Pairing of 10 active neutrons in the sd and f7/2 orbits above ¹⁶O: quasi-spin bounds

Above a frozen core, the model keeps four levels (d5/2, s1/2, d3/2, f7/2) at ε = 0, 0.9, 5.1, 10 MeV, with room for Ω = 3, 1, 2, 4 time-reversed pairs. All 10 neutrons are paired (seniority 0). With p_j pairs in level j, and S₊ = Σ S_j₊ creating a pair in any state,
H = 1.8 p₂ + 10.2 p₃ + 20 p₄ − G S₊S₋, G = 5 MeV.
Bound the lowest energy E in this sector.

Bounds are rounded outwards (lower ones down, upper ones up), and the terms that go into them to the safe side. Gaps come from the printed numbers, unless stated otherwise.

The levels are quasi-spins 3/2, 1/2, 1, 2, with S_j₊S_j₋ = p_j(Ω_j − p_j + 1). The Fermi sea p = (3, 1, 1, 0) gives E ≤ 12 − 5·(3·1 + 1·1 + 1·2) = −18. The total quasi-spin is ≤ 5, so its Casimir gives S₊S₋ ≤ 5·6 = 30 and E ≥ 12 − 5·30 = −138. The state φ that attains 30 fills each level to 1/2, and has energy (1/2)·102.2 − 150 ≤ −98.9.

Pair vibrations (RPA). Close the lowest two levels, with four pairs and energy 1.8. Let b = S_j₋/√Ω_j above and S_j₊/√Ω_j below. Then b†b is at most the number of excitations and [b, b†] ≤ 1, so Bogoliubov's sum of squares for true bosons, if stable, still bounds H from below. Give the bosons the coupling 0.62, and bound the other 4.38 of G by the Casimir. The modes solve
3/z + 1/(z − 1.8) + 2/(10.2 − z) + 4/(20 − z) = 1/0.62.
At z = 7.38 the left side is at most 0.4066 + 0.1793 + 0.7093 + 0.3170 < 1/0.62, so this chemical potential is stable, and the roots below that are ≤ 1.13 and 4.68. Their shifts from the closed levels give the zero-point energy, and the extra pair counts at the chemical potential, so E ≥ 1.8 + 7.38 − (1.13 − 0) − (4.68 − 1.8) − 4.38·30 ≥ −126.3.

Schur complement. The state φ draws 5 of 10 places without replacement, so its energy variance is (5·5/9)·[1811.32/10 − (102.2/10)²] ≤ 213.01. Orthogonal to φ the quasi-spin is ≤ 4, so S₊S₋ ≤ 4·5 and H ≥ 12 − 5·20 = −88. The lower root of (−98.9 − E)(−88 − E) = 213.01 gives E ≥ −109.1.

Barta. No off-diagonal element of H is positive, so E is at least the least local energy Hψ/ψ of any ψ > 0. With the amplitude Π x_j^p_j on each placement of the 5 pairs, Hψ/ψ = Σ 2ε_j p_j − G[5 + (Σ p_j/x_j)(Σ (Ω_j − p_j) x_j)]. For x = 1, 0.999, 0.826, 0.682, the five lowest of the 22 fillings p and the highest are
(3, 0, 2, 0): 20.4 − 5·(5 + 5.4214·3.727) ≥ −105.63
(3, 1, 1, 0): 12 − 5·(5 + 5.2117·3.554) ≥ −105.62
(0, 0, 1, 4): 90.2 − 5·(5 + 7.0758·4.825) ≥ −105.51
(3, 0, 1, 1): 30.2 − 5·(5 + 5.677·3.871) ≥ −104.68
(1, 0, 0, 4): 80 − 5·(5 + 6.86511·4.651) ≥ −104.65
(0, 1, 2, 2): 62.2 − 5·(5 + 6.3549·4.364) ≥ −101.47
So E ≥ −105.63.

Two-level pieces. Write H as a sum of three pieces, each with one step of the spectrum and a share of G, so that E is at least the sum of their minima. With q pairs above level k, a piece is tridiagonal in q, for two quasi-spins that Perron–Frobenius makes maximal.
k | piece | quasi-spins | q | lowest ≥
1 | 1.8 q − 0.4 S₊S₋ | 3/2, 7/2 | 2 to 5 | −6.17
2 | 8.4 q − 2.1 S₊S₋ | 2, 3 | 1 to 5 | −40.04
3 | 9.8 q − 2.5 S₊S₋ | 3, 2 | 0 to 4 | −57.96
Piece 1 has diagonal (−2.4, −2.2, −0.4, 3) and off-diagonal −0.4·(√45, 8, √45). Shifted by 6.17, its pivots are 3.77, 2.06, 0.800, 0.17 > 0.
Piece 2 has diagonal (−12.6, −16.8, −12.6, 0, 21) and off-diagonal −2.1·(√40, √72, √72, √40). Shifted by 40.04, its pivots are 27.4, 16.8, 8.55, 2.92, 0.54 > 0.
Piece 3 has diagonal (−25, −30.2, −25.4, −10.6, 14.2) and off-diagonal −2.5·(√40, √72, √72, √40). Shifted by 57.96, its pivots are 33.0, 20.2, 10.3, 3.48, 0.32 > 0.
Summing all three, E ≥ −104.17.

The projected BCS state (S₁₊ + 0.97 S₂₊ + 0.81 S₃₊ + 0.67 S₄₊)⁵|0⟩/5! has a squared norm of about 38.3, the t⁵ coefficient of (1 + t)³ (1 + 0.9409 t) (1 + 0.6561 t)² (1 + 0.4489 t)⁴. It has ⟨p⟩ ≈ 1.84, 0.596, 0.994, 1.57 and, from unrounded values, Σ 2ε_j⟨p_j⟩ ≤ 42.6589 and ⟨S₊S₋⟩ ≥ 29.16117, so E ≤ 42.6589 − 5·29.16117 ≤ −103.146. Barta's least and greatest local energies Hψ/ψ for a converged ψ > 0 (22 components, 10 ms) give −103.153 ≤ E ≤ −103.152, with ⟨p⟩ ≈ 1.84, 0.594, 1.00, 1.57. That upper bound is a gain of 85.152 MeV on the sea, of which this projected state misses 0.0070%.

The column G = 5 gives the gap from each lower bound above to −103.152, as a share of that gain. The other two use their own gains, and retuned, unrounded bounds.
method | G = 1.25 | G = 5 | G = 20 | time
Casimir | 326% | 41% | 8.6% | <1 ms
bosons | 159% | 27% | 5.9% | 80 ms
Schur | 240% | 7.0% | 0.056% | <1 ms
Barta | 56% | 2.9% | 0.15% | 20 ms
two-level pieces | 43% | 1.2% | 0.057% | 20 ms